Lowest level of a polyomino of 14 squares with free, hard and attractive walls

· · · A B C
· · · D · ·
· E F G · ·
H I J K · ·
L M N · · ·

In the union of these 14 unit squares, a particle has the energy ∫|∇ψ|² + ∮αψ², so that ∂ψ/∂n + αψ = 0 on the boundary. Here α = −1.5 along the top of H and the bottom of BC; α = ∞ (hard, ψ = 0) along the left of E and the right of DGK; and α = 0 (free, or Neumann) on every other wall. Bound the lowest eigenvalue λ, in the continuum, and decide its sign. How does λ respond to a change of one wall?

Bounds are rounded outwards (lower ones down, upper ones up). Gaps come from the printed numbers.

Along a straight run of squares, the energy per unit probability is at least the lowest level of an interval with the same length and end coefficients.

direction | runs | length | α at the ends | level ≥
along x | ABC, LMN | 3 | 0, 0 | 0
along x | D | 1 | 0, ∞ | 2.467
along x | EFG | 3 | ∞, ∞ | 1.096
along x | HIJK | 4 | 0, ∞ | 0.154
along y | ADGK | 4 | 0, 0 | 0
along y | B, C | 1 | −1.5, 0 | −2.631
along y | EIM, FJN | 3 | 0, 0 | 0
along y | HL | 2 | −1.5, 0 | −2.272

No square's two runs are cheaper than B's, so slicing gives λ ≥ −2.631.

From above, try a piecewise bilinear ψ with these corner values:

· · · 0 1 2 3
· · · 0 0 6 8
· 0 0 0 0 · ·
0 0 0 0 0 · ·
0 0 0 0 0 · ·
0 0 0 0 · · ·

Summed over A to N, ∫|∇ψ|² = (4 + 112 + 136 + 0 + 0 + 0 + 0 + 0 + 0 + 0 + 0 + 0 + 0 + 0)/6 = 42 and ∫ψ² = (4 + 232 + 880 + 0 + 0 + 0 + 0 + 0 + 0 + 0 + 0 + 0 + 0 + 0)/36 = 31. The integral of ψ² is 184/3 where α = −1.5. So λ ≤ −50/31 ≤ −1.612.

Hersch's method gives each shared edge its own number p, and adds p∫ψ² over that edge to the energy on one side and −p∫ψ² on the other, which changes nothing in total. Each square then separates into intervals with these Robin coefficients at their ends (α at walls), and λ is at least the lowest square's level. The table gives each interval's two coefficients and its ground state, with rounded constants and coordinates measured within the square, and adds up the exact levels, each rounded down.

square | x ends: ground state | y ends: ground state | level ≥
A | (0, −1.7): cosh(1.80x) | (2.1, 0): cos(1.09(1−y)) | −3.227 + 1.191 = −2.036
B | (1.7, −0.4): sin(0.655x + 0.37) | (−1.5, 0): cosh(1.62(1−y)) | 0.428 − 2.631 = −2.203
C | (0.4, 0): cos(0.593(1−x)) | (−1.5, 0): cosh(1.62(1−y)) | 0.351 − 2.631 = −2.280
D | (0, ∞): cos(πx/2) | (2.7, −2.1): sinh(2.09y + 1.0) | 2.467 − 4.377 = −1.910
E | (∞, −1.7): sinh(1.55x) | (0.2, 0): cos(0.433(1−y)) | −2.418 + 0.187 = −2.231
F | (1.7, −1.8): cosh(1.80x + 1.8) | (1.9, 0): cos(1.06(1−y)) | −3.251 + 1.126 = −2.125
G | (1.8, ∞): sin(2.25(1−x)) | (1.8, −2.7): cosh(2.70y + 0.80) | 5.046 − 7.317 = −2.271
H | (0, 0.1): cos(0.311x) | (0.9, −1.5): cosh(1.54y + 0.67) | 0.096 − 2.362 = −2.266
I | (−0.1, −1.5): cosh(1.63x − 0.061) | (1.4, −0.2): sin(0.805y + 0.52) | −2.673 + 0.648 = −2.025
J | (1.5, 0.5): cos(1.25x − 0.87) | (1.4, −1.9): cosh(1.91y + 0.93) | 1.572 − 3.660 = −2.088
K | (−0.5, ∞): sin(1.17(1−x)) | (0, −1.8): cosh(1.88y) | 1.358 − 3.554 = −2.196
L | (0, −0.7): cosh(0.948x) | (0, −0.9): cosh(1.12y) | −0.898 − 1.247 = −2.145
M | (0.7, −0.2): cos(0.555x − 0.90) | (0, −1.4): cosh(1.54y) | 0.307 − 2.360 = −2.053
N | (0.2, 0): cos(0.433(1−x)) | (0, −1.4): cosh(1.54y) | 0.187 − 2.360 = −2.173

Hence λ ≥ −2.280, set by C. Subdividing tightens this. Each row below uses the optimal p on its grid for the lower bound, and Rayleigh–Ritz with piecewise biquadratic functions for the upper one. The best trial state's kinetic energy is 1.93. Graded parts grow as 1:3:5:… from both ends.

parts per side | numbers p | functions | lower | upper | gap/kinetic energy | time
1 | 17 | 69 | −2.249 | −2.098 | 7.8% | 8 ms
2 equal | 90 | 251 | −2.217 | −2.127 | 4.7% | 20 ms
4 graded | 404 | 951 | −2.187 | −2.146 | 2.1% | 50 ms
8 graded | 1704 | 3695 | −2.171 | −2.153 | 0.93% | 0.2 s
16 graded | 6992 | 14559 | −2.1639 | −2.1565 | 0.38% | 0.9 s

The attraction pulls λ below zero, which the bilinear trial state is the first to prove.

With a single wall changed, the same two methods give these enclosures of λ, for seven of the twelve walls.

wall | α | lower | upper
top of H | −1.5 → 0 | −2.167 | −2.155
bottom of BC | −1.5 → 0 | −0.865 | −0.813
left of E | ∞ → 0 | −2.167 | −2.155
right of DGK | ∞ → 0 | −2.216 | −2.214
right of C | 0 → ∞ | −0.865 | −0.813
left of AD | 0 → ∞ | −2.159 | −2.148
top of ABC | 0 → ∞ | −1.158 | −1.146